Two unequal rooms joined by three doors

The hard box 0 < x < 14, 0 < y < 6 has a thin hard wall at x = 9, open for 0 < y < 1, 2 < y < 3 and 4 < y < 5. Bound the lowest levels of the continuum −∇².

Bounds, including those on the lowest level's shift, are rounded outwards (lower ones down, upper ones up). Gaps, percentages and the shift come from the printed numbers.

Without the wall, the first levels are 29π²/882 = 0.3245 and 85π²/1764 = 0.4756. With the doors shut, the first is 13π²/324 = 0.3960026. At energy E, the mode sin qy with q = mπ/6 has κ = √(q² − E), and with unit value at the wall and zero at both ends, its slope drops there by D = κ(coth 9κ + coth 5κ).

Weinstein's method lowers the levels by relaxing ψ = 0 on the wall to the single condition ∫gψ dy = 0. Take g = 5 on (1, 1.25), 4 on (1.25, 1.75), 11 on (1.75, 2), 12 on (3, 3.25), 6 on (3.25, 3.75), 10 on (3.75, 4), 7 on (5, 5.25) and 1 on (5.25, 6), so that G = ∫g sin qy dy = [5 cos(q) − cos(5q/4) + 7 cos(7q/4) − 11 cos(2q) + 12 cos(3q) − 6 cos(13q/4) + 4 cos(15q/4) − 10 cos(4q) + 7 cos(5q) − 6 cos(21q/4) − cos(6q)]/q. At E = 0.392:

m | κ | D | G | G²/D ≤
1 | 0.3432846i | −6.642 | 13.429 | −27.15
2 | 0.8394 | 1.679 | 0.147 | 0.02
3 | 1.4406 | 2.881 | −0.248 | 0.03
4 | 1.9986 | 3.997 | 2.439 | 1.49
5 | 2.542 | 5.084 | −0.011 | 0.01
6 | 3.0786 | 6.157 | −9.240 | 13.87
7 | 3.6113 | 7.223 | 0.145 | 0.01
8 | 4.1417 | 8.283 | 4.178 | 2.11
9 | 4.6706 | 9.341 | −0.015 | 0.01
10 | 5.198 | 10.40 | 0.840 | 0.07

The later terms add at most 5.36, for a total of at most −4.17. A negative total means that the constraint removes the one level below E, so λ₁ ≥ 0.392. From above, let ψ solve −∇²ψ = Eψ in each room. Across the doors it is piecewise linear, with 0 at the ends and 1 at 0.5, 6 at 2.5 and 4 at 4.5. Its transform is F = [4 sin(q/2) − 2 sin(q) − 12 sin(2q) + 24 sin(5q/2) − 12 sin(3q) − 8 sin(4q) + 16 sin(9q/2) − 8 sin(5q)]/q². At E = 0.394:

m | κ | D | F | F²D ≤
1 | 0.3461854i | −13.407 | 4.4161 | −261.4
2 | 0.8382 | 1.677 | −0.2443 | 0.2
3 | 1.440 | 2.880 | −0.336 | 0.4
4 | 1.998 | 3.996 | −1.974 | 15.6
5 | 2.5416 | 5.083 | −0.134 | 0.1
6 | 3.078 | 6.156 | 4.458 | 122.4
7 | 3.611 | 7.222 | −0.116 | 0.1
8 | 4.1415 | 8.283 | −1.481 | 18.2
9 | 4.6704 | 9.341 | −0.217 | 0.5
10 | 5.198 | 10.40 | −0.136 | 0.2

The later terms add at most 95.5, for a total of at most −8.2. This has the sign of ∫|∇ψ|² − Eψ², so λ₁ ≤ 0.394. With several functions of each kind the sums become matrices, whose negative eigenvalues count the levels. The first row below starts afresh, with a constant g on each piece of wall and a single hat function in each door, and later rows subdivide these, most finely near the wall's tips.

functions g, ψ | λ₁ | λ₂ | λ₃ | λ₄ | λ₁'s gap/shift | time
3, 3 | 0.3919 to 0.3940 | 0.643 to 0.657 | 0.7492 to 0.7543 | 1.212 to 1.217 | 70% | 0.2 s
11, 8 | 0.39263 to 0.39343 | 0.6479 to 0.6531 | 0.7508 to 0.7529 | 1.214 to 1.216 | 27% | 0.2 s
22, 19 | 0.39289 to 0.39310 | 0.6496 to 0.6510 | 0.7514 to 0.7521 | 1.215 to 1.216 | 7.0% | 0.4 s
49, 46 | 0.392986 to 0.393002 | 0.6502 to 0.6504 | 0.7517 to 0.7518 | 1.215 to 1.216 | 0.53% | 0.9 s

The shift of λ₁ from the shut room is 0.003000 to 0.003017, and the table divides by the first. That is 4.2% of what removing the wall would give, with 50% of it open.